A moment hierarchy for Mn₁₁ as a ring of 11 with third-neighbour bonds

All 11 sites are Mn²⁺ (s = 5/2). H = Σ J Sᵢ·Sⱼ over 22 bonds (model values, cm⁻¹):
J = 4 on 1–4, 1–9, 2–5, 2–10, 3–6, 3–11, 4–7, 5–8, 6–9, 7–10, 8–11
J = 1 on 1–2, 1–11, 2–3, 3–4, 4–5, 5–6, 6–7, 7–8, 8–9, 9–10, 10–11
It has 3.6×10⁸ states and 22 site symmetries. Enclose its ground-state energy E₀.

Bounds, including those in the coupled state's steps, are rounded outwards (lower ones down, upper ones up), and μ is rounded up. Gaps and percentages come from the printed bounds.

Luttinger–Tisza. The matrix J has det(x − J) = (x − 10)(x⁵ + 5x⁴ − 56x³ − 155x² + 907x − 439)². Its lowest eigenvalue is about −7.1579 (2-fold), so J + μ ⪰ 0 for μ = 7.158. Then H + ½Σ μSᵢ² is a sum of squares, and E₀ ≥ −½Σ μ s(s+1) = −½(11×7.158×8.75) ≥ −344.48. With s² instead, unentangled states have ⟨H⟩ ≥ −246.06.

Or split H into solvable pieces and their symmetry images, and add up the minima. S(A) sums the spins on the sites A:
  0.5 S₁·S(2,4,9) ≥ −0.5×(5/2)×(15/2 + 1) = −10.625 [22 images]
  S₁·S(4,9) ≥ −(5/2)×(5 + 1) = −15 [11 images]
Pairs in several pieces get their full J: 2×0.5 = 1 on 1–2; 2×1 + 4×0.5 = 4 on 1–4 (and pairs equivalent by symmetry). So E₀ ≥ −22×10.625 − 11×15 = −398.75.

From above, couple spins of sizes a and b to c (a ⊗ b → c), step by step. In a coupled state Sᵢ acts as gᵢS(A) (projection theorem), with g = 1 at first. Joining A to B adds the energy K times the product S(A)·S(B), where K = Σ J gᵢgⱼ over the bonds between them:
  Align S(1,6) to 5: g = 1/2.
  Align S(3,8) to 5: g = 1/2.
  S(1,6) with S₉, 5 ⊗ 5/2 → 5/2: product (8.75 − 30 − 8.75)/2 = −15, K = 2×4×(1/2) = 4, energy −60; g scales by (30 − 15)/8.75 = 12/7 and −5/7.
  S(3,8) with S₁₁, 5 ⊗ 5/2 → 5/2: product (8.75 − 30 − 8.75)/2 = −15, K = 2×4×(1/2) = 4, energy −60; g scales by (30 − 15)/8.75 = 12/7 and −5/7.
  S₂ with S(3,8,11), 5/2 ⊗ 5/2 → 5: product (30 − 8.75 − 8.75)/2 = 6.25, K = 1×(6/7) = 6/7, energy 75/14; g scales by 1/2 and 1/2.
  S(2,3,8,11) with S₅, 5 ⊗ 5/2 → 5/2: product (8.75 − 30 − 8.75)/2 = −15, K = 4×(1/2) + 4×(3/7) = 26/7, energy −390/7; g scales by (30 − 15)/8.75 = 12/7 and −5/7.
  S(2,3,5,8,11) with S₇, 5/2 ⊗ 5/2 → 5: product (30 − 8.75 − 8.75)/2 = 6.25, K = 1×(36/49) = 36/49, energy 225/49; g scales by 1/2 and 1/2.
  S(2,3,5,7,8,11) with S₁₀, 5 ⊗ 5/2 → 5/2: product (8.75 − 30 − 8.75)/2 = −15, K = 4×(3/7) + 4×(1/2) + 1×(−15/49) = 167/49, energy −2505/49; g scales by (30 − 15)/8.75 = 12/7 and −5/7.
  S(1,6,9) with S(2,3,5,7,8,10,11), 5/2 ⊗ 5/2 → 3: product (12 − 8.75 − 8.75)/2 = −2.75, K = 895/343, energy < −7.175; g scales by 1/2 and 1/2.
  S(1,2,3,5…11) with S₄, 3 ⊗ 5/2 → 1/2: product (0.75 − 12 − 8.75)/2 = −10, K = 2×4×(3/7) + 1×(108/343) + 1×(−15/49) = 1179/343, energy < −34.373.
So E₀ ≤ −2×60 + 75/14 − 390/7 + 225/49 − 2505/49 − 7.175 − 34.373 < −258.43, with S = 1/2.

Matrix-product states of spin 1/2 keeping 10, 30, 100 and 300 multiplets (12 s) certify E₀ ≤ −289.56, −290.59, −290.80 and −290.81. From below, minimize ⟨H⟩ over moments that obey ⟨O†O⟩ ≥ 0 for O in a growing span of operators, and two commutator conditions that any ground state meets. Quadratics are Sᵢ·Sⱼ, Sᵢ×Sⱼ and the symmetric traceless tensors SᵢᵃSⱼᵇ (also with i = j). Gaps are relative to the best trial energy, −290.81:
  the identity and the 11 spins, which is Luttinger–Tisza with the best μ (5 moments, <0.1 s): E₀ ≥ −344.48, gap 18%
  + quadratics on the 22 bonds (54 moments, <0.1 s): E₀ ≥ −301.82, gap 3.8%
  + quadratics on all 55 pairs (95 moments, 0.2 s): E₀ ≥ −295.01, gap 1.4%
  + ⟨[H, Sᵢ·Sⱼ×Sₖ]⟩ = 0 (95 moments, 0.1 s): E₀ ≥ −294.95, gap 1.4%
  + ⟨[O†, [H, O]]⟩ ≥ 0 (95 moments, 0.4 s): E₀ ≥ −294.70, gap 1.3%
  + Sᵢ(Sⱼ·Sₖ) and Sᵢ·Sⱼ×Sₖ on connected sites (843 moments, 3 s): E₀ ≥ −292.70, gap 0.65%
So −26.610 ≤ E₀/11 ≤ −26.437. Entanglement gains at least −246.06 + 290.81 = 44.75 cm⁻¹, and the enclosure's width, 1.89, is 4.2% of that.

The quadratics gain 49.47 in reaching −295.01. That bound falls to −300.94 (12% of the gain lost) without Sᵢ·Sⱼ, falls to −337.39 (86% of the gain lost) without Sᵢ×Sⱼ and barely changes without the tensors.

Uncertified mean ⟨Sᵢ·Sⱼ⟩ in the last relaxation (trial state in brackets):
  distance 1: −0.40 (0.47) on 11 pairs like 1–2, −6.55 (−6.73) on 11 pairs like 1–4
  distance 2: −0.86 (−1.77) on 11 pairs like 1–3, 0.32 (−0.02) on 11 pairs like 1–5, 3.12 (3.70) on 11 pairs like 1–6
The pieces' gap of 37% arises as the trial state's unrounded correlations give 0.5 S₁·S(2,4,9) ≈ −6.5 against −10.625 and S₁·S(4,9) ≈ −13.5 against −15.

With ⟨H⟩ at most the trial energy, quadratics and commutators certify that in any ground state ⟨Sᵢ·Sⱼ⟩, averaged over the 11 pairs like 1–2, is in [−5.68, 1.58], which leaves its sign open. Likewise S(S+1) ≤ 5.3, so the total spin is at most 3/2.